Landau levels with both Rashba and Dresselhaus coupling

An electron in the continuum plane has H = ½π² + 0.6(σ_xπ_y − σ_yπ_x) + 0.3(σ_xπ_x − σ_yπ_y) + ½σ_z, with π = p + ½(−y, x) for a field B = 1, Pauli matrices σ and ħ = m = e = 1. With n the Landau index, the parity (−1)ⁿσ_z is conserved. Enclose E, the lowest Landau level of parity +1.

Bounds, including intermediate ones, are rounded outwards (lower ones down, upper ones up). Relative gaps come from the printed numbers.

The state (n, σ_z) has energy (n + ½) + ½σ_z. The Rashba term joins (n, ↑) to (n + 1, ↓), with the squared element 2·1·0.6²(n + 1) = 0.72(n + 1). The Dresselhaus term joins (n, ↓) to (n + 1, ↑), with 0.18(n + 1). The sector is a chain with energies aᵢ and bonds bᵢ from i to i + 1:
i | n, spin | aᵢ | bᵢ²
0 | 0, ↑ | 1 | 0.72
1 | 1, ↓ | 1 | 0.36
2 | 2, ↑ | 3 | 2.16
3 | 3, ↓ | 3 | 0.72
4 | 4, ↑ | 5 | 3.6
5 | 5, ↓ | 5 | 1.08
6 | 6, ↑ | 7 | 5.04
7 | 7, ↓ | 7 | 1.44

Completing the square on the lowering operator leaves 0.5 + 0.5 − 0.72 = 0.28 for ↑ and 0.5 − 0.5 − 0.18 = −0.18 for ↓, so H ≥ −0.18.

Cutting the chain gives upper bounds. For lower bounds, Cauchy–Schwarz trades each bond b of the tail for shifts −w and −b²/w of its two sites. If the tail then stays above ε, there are at most as many levels below ε as negative pivots dᵢ = aᵢ − ε − bᵢ²/dᵢ₊₁.

Keep 3 sites, with w alternating between 0.79 and 0.18 from b₂ on. Site 3 becomes 3 − 0.18 − 2.16/0.79 ≥ 0.085, and site 4 becomes 5 − 0.79 − 0.72/0.18 ≥ 0.210. Every two sites these rise by 0.18 and 0. At ε = 0.063:
  d₂ = 2.937 − 0.79 ≈ 2.147
  d₁ = 0.937 − 0.36/2.147 ≈ 0.7693
  d₀ = 0.937 − 0.72/0.7693 ≈ 0.0011
With no negative pivots, E ≥ 0.063. The plain cut at ε = 0.088 has
  d₂ = 2.912
  d₁ = 0.912 − 0.36/2.912 ≈ 0.78837
  d₀ = 0.912 − 0.72/0.78837 ≈ −0.0013
With one negative pivot, E ≤ 0.088.

Keep 6 sites, with w alternating between 0.18 and 0.75 from b₅ on. Site 6 becomes 7 − 0.75 − 1.08/0.18 ≥ 0.250000, and site 7 becomes 7 − 0.18 − 5.04/0.75 ≥ 0.100000. Every two sites these rise by 0 and 0.080. At ε = 0.063829:
  d₅ = 4.936171 − 0.18 ≈ 4.75617
  d₄ = 4.936171 − 3.6/4.75617 ≈ 4.17926
  d₃ = 2.936171 − 0.72/4.17926 ≈ 2.763892
  d₂ = 2.936171 − 2.16/2.763892 ≈ 2.154664
  d₁ = 0.936171 − 0.36/2.154664 ≈ 0.7690916
  d₀ = 0.936171 − 0.72/0.7690916 ≈ 0.0000016
With no negative pivots, E ≥ 0.063829. The plain cut at ε = 0.063843 has
  d₅ = 4.936157
  d₄ = 4.936157 − 3.6/4.936157 ≈ 4.2068447
  d₃ = 2.936157 − 0.72/4.2068447 ≈ 2.7650073
  d₂ = 2.936157 − 2.16/2.7650073 ≈ 2.1549656
  d₁ = 0.936157 − 0.36/2.1549656 ≈ 0.76910097
  d₀ = 0.936157 − 0.72/0.76910097 ≈ −0.00000097
With one negative pivot, E ≤ 0.063843.

In exact arithmetic, with gaps relative to the cyclotron energy 1:
sites | first w | lower | upper | relative gap | seconds
1 | 0.95 | 0.04 | 1.01 | 0.97 | 0.03
2 | 0.18 | 0.056 | 0.152 | 0.096 | 0.03
3 | 0.79 | 0.063 | 0.088 | 0.025 | 0.04
4 | 0.18 | 0.0637 | 0.0657 | 0.0020 | 0.03
5 | 0.76 | 0.06382 | 0.06413 | 3.1e-4 | 0.04
6 | 0.18 | 0.063829 | 0.063843 | 1.4e-5 | 0.03
8 | 0.18 | 0.063830111 | 0.063830153 | 4.2e-8 | 0.04

The eigenstate's weights on sites 0 to 5 are about 0.4274, 0.5203, 0.0403, 0.0114, 4.7e-4 and 7.5e-5 (uncertified). They give ⟨σ_z⟩ ≈ −0.064.

The first three levels of each parity:
parity | level | lower | upper
+1 | 1 | 0.06383 | 0.06384
+1 | 2 | 1.30603 | 1.30604
+1 | 3 | 1.93420 | 1.93421
−1 | 1 | −0.12878 | −0.12877
−1 | 2 | 0.77453 | 0.77454
−1 | 3 | 2.12098 | 2.12099
The ground level has parity −1, and the first gap lies between 0.19260 and 0.19262, against 1 without spin–orbit coupling.